Four protons and four neutrons in the 0f7/2 shell with J = 0 and J = 7 pairing: bounds on the lowest I = 2, T = 0 level

Four protons and four neutrons occupy one j = 7/2 orbit, a finite basis of 16 states, as in the simplest model of ⁴⁸Cr on a ⁴⁰Ca core. In MeV,
H = −n₀ − n₇,
where n_J counts the pairs of angular momentum J = 0, …, 7 (isospin 1 for even J, 0 for odd). Bound E, the lowest of the 13 levels with total spin I = 2 and isospin T = 0.

After allowing for any numerical error, bounds are rounded outwards (lower ones down, upper ones up), and the certificate's collected terms down. Gaps and percentages come from the printed numbers.

⟨H⟩ depends only on the mean n_J ≥ 0, so minimizing it under any conditions that every state obeys bounds E from below. There are 8·7/2 = 28 pairs, so E ≥ 28·(−1) = −28. Written as a sum over pairs, T² fixes Y = n₀ + n₂ + n₄ + n₆ at T(T + 1)/2 + 3·8·6/8 = 18. Likewise I² fixes X = 2 n₁ + 6 n₂ + 12 n₃ + 20 n₄ + 30 n₅ + 42 n₆ + 56 n₇ at I(I + 1) + 8·6·j(j + 1) = 6 + 756 = 762. These sum rules give −23.20, at n₀ = 277/21, n₆ = 101/21 and n₇ = 10.

The square of the rank-k multipole operator (k = 2, …, 7) can't be negative. Recoupled into pairs, it is G_k = 8 + 2 Σ R_k(J) n_J ≥ 0, with R_k(J) = −8(−1)^J{7/2 7/2 J; 7/2 7/2 k} (a 6j symbol). The isovector one (k ≥ 1) is G′_k = 24 + 2 (Σ_(J even) − 3 Σ_(J odd)) R_k(J) n_J ≥ 0. The SO(5) quasi-spin Casimir gives n₀ = [(8 − v)(14 − v)/4 + t(t + 1)]/8 at seniority v and reduced isospin t. State counting allows (v, t) = (2, 1), (4, 2), (4, 0), (6, 1) and (8, 0), with n₀ = 5/2, 2, 5/4, 3/4 and 0, so n₀ ≤ 5/2.

Of these 14 inequalities the minimum violates eight. Each step imposes the violated one that raises the bound most. Only the closest runners-up are named, and bounds come from the unrounded minima.
1. Imposing n₀ ≤ 5/2 gives E ≥ −12.50, at n₀ = 5/2, n₂ = 54/7, n₄ = 109/14 and n₇ = 10. In its place, G₇ (which was −18) would give −12.99, G′₁ (which was −46) would give −15.56 and G₅ (which was −19) would give −17.30.
2. G′₁ = 24 − (126 n₀ − 354 n₁ + 102 n₂ − 234 n₃ + 46 n₄ − 18 n₅ − 42 n₆ + 294 n₇)/63 is −45.8 there. Imposing G′₁ ≥ 0 gives E ≥ −9.16, at n₀ = 5/2, n₁ ≈ 3.34, n₂ = 179/24, n₆ = 193/24 and n₇ ≈ 6.66. In its place, G₇ (which was −5.3) would give −11.36.
3. G′₂ = 24 + (210 n₀ − 510 n₁ + 98 n₂ − 30 n₃ − 70 n₄ + 330 n₅ − 70 n₆ − 294 n₇)/105 is −4.3 there. Imposing G′₂ ≥ 0 gives E ≥ −8.97, at n₀ = 5/2, n₁ = 113/45, n₂ = 179/24, n₃ ≈ 1.02, n₆ = 193/24 and n₇ ≈ 6.47. In its place, G₃ (which was −7.3) would give no gain.
4. G₃ = 8 − (462 n₀ + 286 n₁ + 22 n₂ − 186 n₃ − 202 n₄ + 6 n₅ + 238 n₆ − 98 n₇)/231 is −5.54 there. Imposing G₃ ≥ 0 gives E ≥ −8.84, at n₀ = 5/2, n₁ ≈ 1.91, n₂ ≈ 5.51, n₃ ≈ 1.76, n₄ ≈ 3.19, n₆ ≈ 6.80 and n₇ ≈ 6.33. In its place, G′₇ (which was −1.0) would give −8.93.
Now all 14 hold. For a certificate, subtract the conditions with rounded multipliers, collect terms, and give all 28 pairs the lowest coefficient:
H ≥ H − 0.976 (5/2 − n₀) − 0.0895 G′₁ − 0.0339 G′₂ − 0.0249 G₃ − 0.437 (Y − 18) + 0.00353 (X − 762)
≥ −0.4247 − 0.3000 n₀ − 0.3004 n₁ − 0.3002 n₂ − 0.3005 n₃ − 0.3003 n₄ − 0.0256 n₅ − 0.3002 n₆ − 0.3003 n₇
≥ −0.4247 − 28·0.3005 ≥ −8.84.
Leaving out one group at a time, the linear program falls to −10.80 without the G′_k, to −9.71 without seniority and to −8.93 without the odd-rank G_k, and can spare the even-rank G_k.

Trial states in this sector bound E from above. One of greatest G₂, with n_J ≈ 2.14, 1.30, 4.63, 1.89, 4.56, 1.70, 6.67, 5.12, gives E ≤ −7.25. The best I = 2, T = 0 vector in 361 determinants (20 ms), with n_J ≈ 2.37, 1.23, 4.32, 1.81, 4.67, 1.93, 6.64, 5.03, gives E ≤ −7.39. The best vector's excess of 1.45 MeV over −8.84 comes from the certificate's terms (multiplier times value in the unrounded state), led by 0.2749·1.93 for n₅ (37%), 0.0339·10.8 for G′₂ (25%), 0.0895·3.99 for G′₁ (25%), 0.976·0.129 for (5/2 − n₀) (9%) and 0.0249·2.11 for G₃ (4%).

For O of the form a†a†a† (T1) or a†a†a (T2), the three-body terms of O†O + OO† ≥ 0 cancel, which leaves 37 matrix conditions on the n_J, of size ≤ 8. Step 4 violates 21, above all T2 at rank 3/2 and isospin 1/2. That one implies −8 n₀ − 62 n₁ + 36 n₂ + 9 n₃ + 36 n₄ + 156 n₅ − 37 n₆ − 28 n₇ ≥ 0, where step 4 has −238, and this cut alone gives −8.49. With all 37, a minimum (uncertified) has n_J ≈ 2.50, 1.49, 4.46, 1.72, 4.21, 1.54, 6.83, 5.26.
conditions | E ≥ | gap | time
sum rules | −23.20 | 613% | <1 ms
linear program | −8.84 | 56% | 1 ms
+ T1 | −7.98 | 23% | 20 ms
+ T2 | −7.76 | 14% | 40 ms
Gaps to the upper bound are shares of the 2.58 MeV of binding below −4.81, the mean energy of all T = 0 states. So −7.76 ≤ E ≤ −7.39 MeV, with the lower bound from the T2 row, whose own certificate isn't printed.

Nearby spins have these numbers of levels, two lower bounds and upper bound.
I | levels | linear program | + T1, T2 | E ≤
0 | 6 | −9.71 | −8.19 | −8.11
1 | 3 | −7.10 | −5.92 | −4.34
2 | 13 | −8.84 | −7.76 | −7.39
3 | 9 | −7.64 | −6.55 | −5.55
4 | 18 | −8.89 | −7.80 | −6.94
5 | 12 | −8.43 | −7.35 | −6.53
6 | 17 | −8.96 | −7.85 | −6.89
7 | 11 | −7.79 | −6.69 | −5.87
The lowest T = 0 level lies at or below −8.11. Run on all 16 possible spins, listed or not, the linear program leaves I = 0, 2, 4, 5, 6, 8 or 12 for it, the least bound among the rest being −7.98 at I = 10. Adding T1 and T2 proves that I = 0, the least bound among the rest being −7.98 at I = 10, where only the linear program was run.